Ground-state conditions that use the Hamiltonian: 4 electrons in 5 orbitals of the singlet [C]1C=NN=N1

The singlet C₂HN₃ (SMILES [C]1C=NN=N1, with its heavy atoms numbered from the left). Bond lengths in Å: N4–N5, C1–N5 1.29. We keep 4 electrons in 5 localized RHF/6-31G orbitals, and freeze the other 30. Filled in the mean field: 1 = sp(N5), 2 = π(N4–N5). Empty: 3 = π*(C1–N5–N4), 4 = outer sp(N5), 5 = outer π(N4–N5). Outer orbitals lie beyond the valence shells.

H = Σ h_pq E_pq + ½ Σ (pq|rs)(E_pq E_rs − δ_qr E_ps), where E_pq = a_p†a_q + b_p†b_q, and a and b annihilate up and down electrons. Our bounds are for this finite model, defined by these rounded integrals, with h_pq = h_qp, (pq|rs) = (qp|rs) = (rs|pq) and all others zero. All energies are in millihartree.
h11 = −2190, h22 = −1790, h33 = −1481, h44 = −815, h55 = −628, h14 = 300, h23 = 151, h25 = 205, h35 = −104
(11|11) = 767, (11|22) = 400, (11|33) = 462, (11|44) = 627, (11|55) = 388, (22|22) = 484, (22|33) = 452, (22|44) = 349, (22|55) = 438, (33|33) = 473, (33|44) = 393, (33|55) = 415, (44|44) = 566, (44|55) = 350, (55|55) = 424
(12|12) = 25, (13|13) = 43, (14|14) = 132, (15|15) = 10, (23|23) = 120, (24|24) = 8, (25|25) = 67, (34|34) = 12, (35|35) = 66, (45|45) = 22
(11|14) = −176, (11|23) = −117, (11|25) = −64, (11|35) = 75, (22|14) = −64, (22|23) = 53, (22|25) = −83, (22|35) = −25, (33|14) = −94, (33|23) = −8, (33|25) = −89, (33|35) = 9, (44|14) = −109, (44|23) = −88, (44|25) = −45, (44|35) = 54, (55|14) = −58, (55|23) = 35, (55|25) = −64, (55|35) = −16
(12|13) = −31, (12|15) = −7, (12|24) = −3, (12|34) = 8, (12|45) = 20, (13|15) = 10, (13|24) = 5, (13|34) = −12, (13|45) = −25, (14|23) = 45, (14|25) = 38, (14|35) = −45, (15|24) = 8, (15|34) = −11, (15|45) = −2, (23|25) = −21, (23|35) = −75, (24|34) = −9, (24|45) = 1, (25|35) = 16, (34|45) = 4

We want to raise a lower bound on the energy E of the lowest singlet by using that it is an eigenstate, and not just any state. The variational 2-RDM (two-electron reduced density matrix) lower bound, or bootstrap, is a semidefinite program. Its unknowns are the one- and two-body moments (expectation values), and it minimizes ⟨H⟩ under conditions that the true state meets. The moments that it finds, the minimizer, need not be those of any state. They can be taken real, and averaged over spin rotations and the changes of orbitals' signs that leave H unchanged. They obey the sum rules ⟨N⟩ = 4, ⟨E_pq N⟩ = 4⟨E_pq⟩ and ⟨S²⟩ = 0, with ⟨b_p†a_q S₊⟩ = 0 since S₊ = Σ a_p†b_p annihilates a singlet. The usual conditions are ⟨O†O⟩ ≥ 0 for every O that removes two electrons (the P condition), adds two (Q) or moves one (G), and each splits into a singlet and a triplet block by the spin of O. We first tried the removal, attachment and spin-flip conditions below on top of P, Q and G, with thresholds just under the exact ones, but together they closed under 1% of the gap. So, to give them more to do, we start with P alone. At each step we try further conditions, going on to larger ones, up to a limit, if none gains much. We shortlist them by their results, and from that list keep the cheapest that gains at least half as much as the best.

For orbital 1, say, α1 = a1†a1, β1 = b1†b1, α1′ = 1 − α1, n1 = E11, m1 = 2 − n1, S1 is its spin, and z1, s1 and d1 project on zero, single and double occupation. A configuration lists the number of electrons in each orbital. The upper bound comes from a trial state, here the lowest singlet eigenvector, at −5192.883. Its main configurations, with their weights rounded down, are 22000 97.1%, 20200 1.9%, 02020 0.27%, 11110 0.17%, 02200 0.11%, 11011 0.07%. Numbers are computed in floating point unless they are called proved. Proved bounds are rounded outwards. Unproved energies and gains can be off by 1 in their last digit, as we round them so that they add up. Working uses the printed numbers, an expectation value given without working uses the unrounded moments, and a 0 may be a small number rounded.

Erdahl's T1 condition is ⟨O†O + OO†⟩ ≥ 0 for any sum O of products of three annihilators. The three-body terms cancel.
If O takes the state into sectors whose energies are all at least E + Δ, then ⟨O†[H, O]⟩ ≥ Δ⟨O†O⟩. With O a combination of single annihilators (removal) or creators (attachment), this is a matrix condition on the two-body moments, as in the extended Koopmans theorem. For spin flips, O is a combination of the a_p†b_q, and we add the same inequality for O†, which cancels the three-body terms.

We need proved thresholds Δ. The trial state proves E ≤ −5192.882, and P, Q, G and all of T1 prove these bounds on the neighbouring sectors, all rounded outwards.
Removing an electron gives a doublet, at least −4660.585. So removal energies are at least −4660.585 − (−5192.882) ≥ 532.
Adding an electron gives a doublet, at least −5013.990. So attachment energies are at least −5013.990 − (−5192.882) ≥ 178.
Flipping a spin gives a triplet, at least −4913.348. So spin-flip energies are at least −4913.348 − (−5192.882) ≥ 279.

Step 1. P alone gives −5764.250, which leaves a gap of 571.367. We show a few of the moments, rounded, in units of 10⁻³. We mostly pick ones that differ a lot from the trial state's, or that a test below depends on.
moment | meaning | trial state | minimizer
z1 | sp(N5) empty | 4 | −959
m1m2 | holes in sp(N5) times holes in π(N4–N5) | 3 | 1750
S1·S2 | spin correlation of sp(N5) and π(N4–N5) | −1 | −1290
E32 | an electron from π(N4–N5) to π*(C1–N5–N4) | −29 | 656
E41 | an electron from sp(N5) to outer sp(N5) | 13 | −267
E32m2 | an electron from π(N4–N5) to π*(C1–N5–N4), times holes in π(N4–N5) | 5 | 656
E41m1 | an electron from sp(N5) to outer sp(N5), times holes in sp(N5) | −1 | −267
Against the trial state, the minimizer changes the terms of H that move no electrons by −256.90. Among the others, it saves most on moving an electron from π(N4–N5) to π*(C1–N5–N4) (−258.34).

The largest Δ at which each condition holds in the trial state is 536 for removal, 204 for attachment and 280 for spin flips, and in the minimizer 630, 59 and −16. That leaves out the eigenvectors of the right-hand side's matrix with eigenvalues under 0.0001.

At each step we search separately for broken removal, attachment and spin-flip inequalities, and reserve up to two numbered tests for them in this step, and up to one in each later step, even if other kinds of test promise more. To find the other numbered tests, we scan thousands of simple inequalities at the minimizer, and pick a few that it breaks, favouring short ones with a large estimated gain.

(1) This tests the energy of flipping a spin in sp(N5), with O = a1†b1. We write out the commutator's largest terms, with the moments as plain numbers, and add the others last.
⟨[O†, [H, O]]⟩ = ⟨(200/3) S1·S2 + (248/3) E31E12 − 176 E41m1 − (124/3) E32m1 − 45 E41E32 + (344/3) S1·S3 + 94 E41n3 + …⟩ = (200/3)(−1.2903) + (248/3)(0.656) − 176(−0.267) − (124/3)(−0.5986) − 45(−0.4689) + (344/3)(−0.1768) + 94(−0.1736) + 4.24 ≈ 28.69
⟨O†O + OO†⟩ = ⟨m1 − 2 z1⟩ = 1.9595
With Δ = 279, ⟨[O†, [H, O]]⟩ − Δ⟨O†O + OO†⟩ = 28.69 − 279(1.9595) ≈ −518.01, which is impossible. The trial state gives 3.74.

(2) This tests the energy of adding an electron to π(N4–N5) and π*(C1–N5–N4), with O = −a2† + a3†.
⟨O†[H, O]⟩ = ⟨−244.5 m1m2 − 548 E32m1 − 431 z2 − 482 E32m2 + 380.75 m2n3 + 183 − 631.5 m2 + …⟩ = −244.5(1.75) − 548(−0.5986) − 431(−0.7462) − 482(0.656) + 380.75(0.4999) + 183 − 631.5(0.2538) + (−8.33) ≈ 110.31
⟨O†O⟩ = ⟨1 + ½ m2 − ½ n3 + E32⟩ = 1.6579
With Δ = 178, ⟨O†[H, O]⟩ − Δ⟨O†O⟩ = 110.31 − 178(1.6579) ≈ −184.8, which is impossible. The trial state gives 41.88. Mixing in 184.8/226.68 ≈ 82% of the trial state would repair it, so alone it can close at most that much of the gap.

T2 is like T1, but for products of a creator followed by two annihilators. T2′ extends T2 by letting each of its two squares add its own single annihilators, on any of the same orbitals, to O.
(3) This tests the spins and occupations of sp(N5) and π(N4–N5) with the T2′ operators u = a1, v = b2†b1a2 and w = b1†a1b4, writing (u,v) for ⟨u†v + vu†⟩.
⟨uu†⟩ = ⟨α1′⟩ = 20
(v,v) = ⟨β1α2β2′ + β1′α2′β2⟩ = ⟨β2′ + β1′α2′ − β1′β2′ − α2′β2′⟩ = 127 + 868 − 7 − (−746) = 1734
(w,w) = ⟨α1β1′β4 + α1′β1β4′⟩ = ⟨α1′ − α1′β1′ − α1′β4 + β1′β4⟩ = 20 − (−959) − 20 + 20 = 979
⟨vu†⟩ = ⟨−a1†b2†b1a2⟩ = −860
⟨wu†⟩ = ⟨−b4†b1α1′⟩ = 133
(v,w) = 0
For O = 5u + 2v − w and R = 2v − w, ⟨R†R + OO†⟩ = 25(20) + 4(1734) + 979 + 20(−860) − 10(133) − 4(0) = −10115, which is impossible. The trial state gives 135.

Three sets in braces give the orbitals for each of O's three factors.
A condition's cost is its number of Lagrange multipliers: one for an equation or inequality, and r(r + 1)/2 for each spin block with r rows, which makes 1000 for P, Q and G. Its least eigenvalue is that of its matrix at the current minimizer, in the moments' units, with a row for each distinct product of operators. Its gain is the rise in the bound when we add it and solve again.
To search for good orbitals for a type of condition, we estimate the gains of many choices, solve with up to three of the most promising, and list the best. Other candidates may just take the orbitals of a numbered test. In all we solve with 17 conditions, and list 12. From a long list like this one we also drop some at random, but never the best of all.
condition | cost | least eigenvalue | gain
(1) alone | 1 | – | 328.757
(3) alone | 1 | – | 229.365
(2) alone | 1 | – | 114.467
removal energies ≥ 532 | 15 | – | 0.000
attachment energies ≥ 178 | 15 | – | 117.439
T2 on {1}†{2,3}{2,3,5} | 42 | −1959 | 488.634
triplet Q | 55 | 0 | 0.000
T2′ on {1,2}†{1}{2,4} | 115 | −1427 | 376.814
singlet Q | 120 | −996 | 534.986
spin-flip energies ≥ 279 | 325 | – | 512.432
singlet G | 325 | −1996 | 566.418
triplet G | 325 | −998 | 538.327
We keep (1) alone, and the gap falls to 242.610.

Step 2.
moment | meaning | trial state | minimizer
m2 | holes in π(N4–N5) | 46 | 223
n4 | electrons in outer sp(N5) | 8 | 70
z1 | sp(N5) empty | 4 | −127
S1·S2 | spin correlation of sp(N5) and π(N4–N5) | −1 | −161
E32 | an electron from π(N4–N5) to π*(C1–N5–N4) | −29 | 104

(4) This tests the energy of removing an electron from sp(N5) and outer sp(N5), with O = b1 + 4 b4.
⟨O†[H, O]⟩ = ⟨652 + 4483.5 m1n4 − 8317 n4 + 1644 E41m1 − 2920 n3n4 + 954 E41m2 + 2635 m2n4 + …⟩ = 652 + 4483.5(0.1332) − 8317(0.0698) + 1644(−0.2519) − 2920(0.0928) + 954(0.1694) + 2635(0.0551) + 90.95 ≈ 381.32
⟨O†O⟩ = ⟨1 − ½ m1 + 8 n4 + 4 E41⟩ = 0.9218
With Δ = 532, ⟨O†[H, O]⟩ − Δ⟨O†O⟩ = 381.32 − 532(0.9218) ≈ −109.08, which is impossible. The trial state gives 87.68. So alone it can close at most 109.08/196.76 ≈ 55% of the gap.

(5) X = α1′ + β1′ − α4 takes integer values, so X(X − 1) ≥ 0.
⟨½X(X − 1)⟩ = ⟨α4 + α1′β1′ − α1′α4 − β1′α4⟩ = 35 + (−127) − 35 − 32 = −159, which is impossible. The trial state gives 1.3.

The stability condition is ⟨[O†, [H, O]]⟩ ≥ 0 for every combination O of the E_pq, which keeps N and S and so can't lower the energy.
We solve with 17 conditions, and list 12.
condition | cost | least eigenvalue | gain
(5) alone | 1 | – | 49.062
(4) alone | 1 | – | 1.327
attachment energies ≥ 178 | 15 | – | 0.000
removal energies ≥ 532 | 15 | – | 1.410
(5) for every choice of orbitals | 20 | – | 51.177
T2 on {2}†{1}{1,2,3,4} | 34 | −370 | 170.600
triplet Q | 55 | 0 | 0.000
singlet Q | 120 | −863 | 206.229
triplet G | 325 | −828 | 209.570
stability condition | 325 | – | 0.000
spin-flip energies ≥ 279 | 325 | – | 183.675
singlet G | 325 | −762 | 237.894
The last addition has cut the gain of attachment energies ≥ 178 from 117.439 to 0.000. We keep T2 on {2}†{1}{1,2,3,4}, and the gap falls to 72.010.

Step 3.
moment | meaning | trial state | minimizer
z1 | sp(N5) empty | 4 | 18
m1n3 | holes in sp(N5) times electrons in π*(C1–N5–N4) | 7 | 53
m2n4 | holes in π(N4–N5) times electrons in outer sp(N5) | 3 | 47
E21² | a pair from sp(N5) to π(N4–N5) | 9 | −1963
E41E32 | electrons from sp(N5) to outer sp(N5) and from π(N4–N5) to π*(C1–N5–N4) | −81 | −379
With K = n3 + n4 + n5 electrons excited, ⟨K(K − 1)⟩/⟨K⟩ would be 1 for double excitations alone. It is 1.00 in the trial state and 2.28 in the minimizer, whose excitations come in larger bunches.

(6) This tests the energy of flipping a spin in sp(N5) and π(N4–N5), with O = a1†b2 + a2†b1.
⟨[O†, [H, O]]⟩ = ⟨451 E21² + 371 E21E31 − 124 E41² + 124 E42² + 77 E31² − 77 E32² − 734 z1 + …⟩ = 451(−1.9634) + 371(0.1122) − 124(−0.2278) + 124(0.2256) + 77(0.314) − 77(−0.311) − 734(0.0175) + 44.6 ≈ −707.77
⟨O†O + OO†⟩ = ⟨m1 + m2 − m1m2 + (4/3) S1·S2 − 2 E21²⟩ = 3.9547
With Δ = 279, ⟨[O†, [H, O]]⟩ − Δ⟨O†O + OO†⟩ = −707.77 − 279(3.9547) ≈ −1811.13, which is impossible. The trial state gives 32.53.

(7) This tests the amplitude for moving two electrons from sp(N5) and π(N4–N5) to π*(C1–N5–N4) and outer sp(N5) with the T2′ operators u = a4, v = a3†a1a2, w = b3†a1b2 and x = b4†a1b1.
⟨u†u⟩ = ⟨α4⟩ = 12
(v,v) = ⟨α1α2α3′ + α1′α2′α3⟩ = ⟨1 − α1′ − α2′ − α3 + α1′α2′ + α1′α3 + α2′α3⟩ = 985
(w,w) = ⟨α1β2β3′ + α1′β2′β3⟩ = ⟨1 − α1′ − β2′ − β3 + α1′β2′ + α1′β3 + β2′β3⟩ = 988
(x,x) = ⟨α1β1β4′ + α1′β1′β4⟩ = ⟨1 − α1′ − β1′ − β4 + α1′β1′ + α1′β4 + β1′β4⟩ = 1003
⟨u†v⟩ = ⟨a3†a4†a2a1⟩ = 100
⟨u†w⟩ = ⟨−a4†b3†b2a1⟩ = 90
⟨u†x⟩ = ⟨−a4†b4†b1a1⟩ = 114
(v,w) = ⟨a2†b3†b2a3⟩ = 3
(v,x) = ⟨a2†b4†b1a3⟩ = 0
(w,x) = ⟨−b2†b4†b3b1⟩ = −1
For O = 13u − v − w − x and R = −v − w − x, ⟨O†O + RR†⟩ = 169(12) + 985 + 988 + 1003 − 26(100) − 26(90) − 26(114) + 2(3) + 2(0) + 2(−1) = −2896, which is impossible. The trial state gives 1234.

Braces limit O to some orbitals.
We solve with 16 conditions, and list 12.
condition | cost | least eigenvalue | gain
(6) alone | 1 | – | 19.165
(7) with any coefficients | 10 | −19 | 9.954
removal energies ≥ 532 | 15 | – | 0.000
attachment energies ≥ 178 | 15 | – | 0.005
T1 on {1,2,3} | 37 | −978 | 35.614
T2 on {1,2}†{3}{1,2} | 46 | −981 | 21.826
triplet Q | 55 | 0.01 | 0.000
T2′ on {3,4}†{1}{1,2} | 108 | −27 | 10.853
singlet Q | 120 | −966 | 36.976
singlet G | 325 | −981 | 67.971
triplet G | 325 | −980 | 40.082
spin-flip energies ≥ 279 | 325 | – | 30.884
We keep T1 on {1,2,3}, and the gap falls to 36.396.

Step 4.
moment | meaning | trial state | minimizer
d3 | π*(C1–N5–N4) doubly occupied | 21 | 39
m1 | holes in sp(N5) | 11 | 36
m1m2 | holes in sp(N5) times holes in π(N4–N5) | 3 | 60
E32² | a pair from π(N4–N5) to π*(C1–N5–N4) | −278 | −326
E41E32 | electrons from sp(N5) to outer sp(N5) and from π(N4–N5) to π*(C1–N5–N4) | −81 | −340
Against the trial state, the minimizer changes the terms of H that move no electrons by +40.80. Among the others, it saves most on moving two electrons from sp(N5) and π(N4–N5) to π*(C1–N5–N4) and outer sp(N5) (−21.38), then a pair from sp(N5) to outer sp(N5) (−19.29), then two electrons from sp(N5) and π(N4–N5) to outer sp(N5) and outer π(N4–N5) (−12.24).
⟨K(K − 1)⟩/⟨K⟩ is 2.03, against 1.00 in the trial state.

(8) This tests the energy of flipping a spin in π(N4–N5) and π*(C1–N5–N4), with O = a2†b3 + a3†b2.
⟨[O†, [H, O]]⟩ = ⟨766 − 351 m2 − 362 n3 + 53 E32² − 38 E41E52 − 106 m1 − 18 E31² + …⟩ = 766 − 351(0.0711) − 362(0.0685) + 53(−0.3263) − 38(−0.2381) − 106(0.0359) − 18(−0.2046) + 0.76 ≈ 708.64
⟨O†O + OO†⟩ = ⟨2 − m2 − n3 + m2n3 + (4/3) S2·S3 − 2 E32²⟩ = 2.6395
With Δ = 279, ⟨[O†, [H, O]]⟩ − Δ⟨O†O + OO†⟩ = 708.64 − 279(2.6395) ≈ −27.78, which is impossible. The trial state gives 15.93. So alone it can close at most 27.78/43.71 ≈ 64% of the gap.

(9) W = S3·S5 − 2 S3·S4 vanishes unless π*(C1–N5–N4) has an unpaired electron. If only orbital 5 has one too, W ≥ −¾, and if only 4 has, W ≥ −½. If both have, W is −¼ in the quartet and ¼ ± ½√7 in the doublets. So, rounding down, W ≥ −(9/8) s3.
⟨(9/8) s3 + S3·S5 − 2 S3·S4⟩ = (9/8)(−10) + (−1) − 2(4) = −20.25, which is impossible. The trial state gives 3.6.

We solve with 14 conditions, and list 11.
condition | cost | least eigenvalue | gain
(8) alone | 1 | – | 0.234
attachment energies ≥ 178 | 15 | – | 0.000
removal energies ≥ 532 | 15 | – | 0.007
T1 on {1,3,4} | 37 | −9.8 | 4.064
triplet Q | 55 | 0.15 | 0.000
(9) for every choice of orbitals | 60 | – | 1.413
T2 on {2,3,5}†{1,4}{1,4} | 84 | −38 | 17.726
singlet Q | 120 | −35 | 5.303
spin-flip energies ≥ 279 | 325 | – | 1.077
singlet G | 325 | −95 | 32.403
triplet G | 325 | −13 | 8.027
We keep T2 on {2,3,5}†{1,4}{1,4}, and the gap falls to 18.670.

Step 5.
moment | meaning | trial state | minimizer
m1 | holes in sp(N5) | 11 | 37
m1n3 | holes in sp(N5) times electrons in π*(C1–N5–N4) | 7 | 60
S3·S4 | spin correlation of π*(C1–N5–N4) and outer sp(N5) | 0 | 2
E32² | a pair from π(N4–N5) to π*(C1–N5–N4) | −278 | −319
E41E32 | electrons from sp(N5) to outer sp(N5) and from π(N4–N5) to π*(C1–N5–N4) | −81 | −218
⟨K(K − 1)⟩/⟨K⟩ is 1.42, against 1.00 in the trial state.

(10) This tests the energy of flipping a spin in π(N4–N5), π*(C1–N5–N4) and outer π(N4–N5), with O = 2 a2†b3 + 2 a3†b2 − a3†b5.
⟨[O†, [H, O]]⟩ = ⟨3066 − 1143.5 n3 − 1322 m2 + 215 E32² − 156.5 E52² − 79.5 E31² + 422.5 E52 + …⟩ = 3066 − 1143.5(0.0746) − 1322(0.0577) + 215(−0.3192) − 156.5(−0.1138) − 79.5(−0.2168) + 422.5(−0.0399) + 0.24 ≈ 2854.22
⟨O†O + OO†⟩ = ⟨8 − 4 m2 − (7/2) n3 + ½ n5 + 4 m2n3 − ½ n3n5 + (16/3) S2·S3 + ⅔ S3·S5 − 2 E52 + (8/3) E52n3 + (4/3) E32E53 − 8 E32² + 4 E32E35⟩ = 10.6031
With Δ = 279, ⟨[O†, [H, O]]⟩ − Δ⟨O†O + OO†⟩ = 2854.22 − 279(10.6031) ≈ −104.04, which is impossible. The trial state gives 54.2. So alone it can close at most 104.04/158.24 ≈ 66% of the gap.

(11) The spin of π*(C1–N5–N4) can couple to outer sp(N5) only while that holds one electron, and S3·S4 is −¾ in a singlet and ¼ in a triplet. So S3·S4 ≤ ¼ s4.
⟨¼ s4 − S3·S4⟩ = ¼(−2) − 2 = −2.5, which is impossible. The trial state gives 1.

We can ask that a few orbitals have a positive reduced density matrix, with only the electron numbers and spins that the other orbitals can complete. Its higher moments are new unknowns, shared with any other condition on those orbitals. A density matrix has a row for each allowed state. Higher moments are chosen to make the least eigenvalue as large as possible, even where kept conditions share them.
We solve with 16 conditions, and list 12.
condition | cost | least eigenvalue | gain
(10) alone | 1 | – | 0.200
removal energies ≥ 532 | 15 | – | 0.000
density matrix of {3,4} | 15 | −1.3 | 0.640
attachment energies ≥ 178 | 15 | – | 0.000
(11) for every choice of orbitals | 20 | – | 0.723
T1 on {2,3,4} | 37 | −5.9 | 0.568
triplet Q | 55 | 0.32 | 0.000
T2 on {2,4}†{4}{1,3,5} | 99 | −13 | 3.554
singlet Q | 120 | −37 | 3.010
spin-flip energies ≥ 279 | 325 | – | 0.891
singlet G | 325 | −43 | 14.860
triplet G | 325 | −11 | 4.160
We keep singlet G, and the gap falls to 3.810.

How much does the threshold matter? The least spin-flip energy, from the sectors' lowest eigenvalues, is 279.8. We impose the spin-flip condition with several thresholds, valid or not.
Δ | bound at the start | with our other additions
179 | −5298.113 | −5196.678
279 | −5251.818 | −5196.534
284 | −5249.626 | −5196.233
299 | −5241.962 | −5173.456
379 | over 100 above the trial state | over 100 above the trial state
From Δ = 299 on, a result lies above the trial state's −5192.883. So a threshold that is only guessed can give a false bound.

Our five additions cost 481. Leaving out each addition in turn would lose 0.000, 0.070, 0.016, 0.183 and 14.860. So (1) could now be dropped. For comparison, P, Q and G leave 0.733 alone, or 0.002 with all of T2′.

For the conditions that we kept, the Lagrange multipliers write H as a constant plus terms with nonnegative expectation values (a sum-of-squares certificate, too long to print). Rounding them and the trial state, checking in exact arithmetic and rounding the result outwards proves −5196.693 ≤ E ≤ −5192.882.
Evaluating the certificate in the trial state shows where the remaining gap is, rounded so as to add up: 1.484 in P, 0.199 in T2 on {2}†{1}{1,2,3,4}, 0.162 in T1 on {1,2,3}, 0.499 in T2 on {2,3,5}†{1,4}{1,4} and 1.466 in singlet G. The other condition has under 0.001.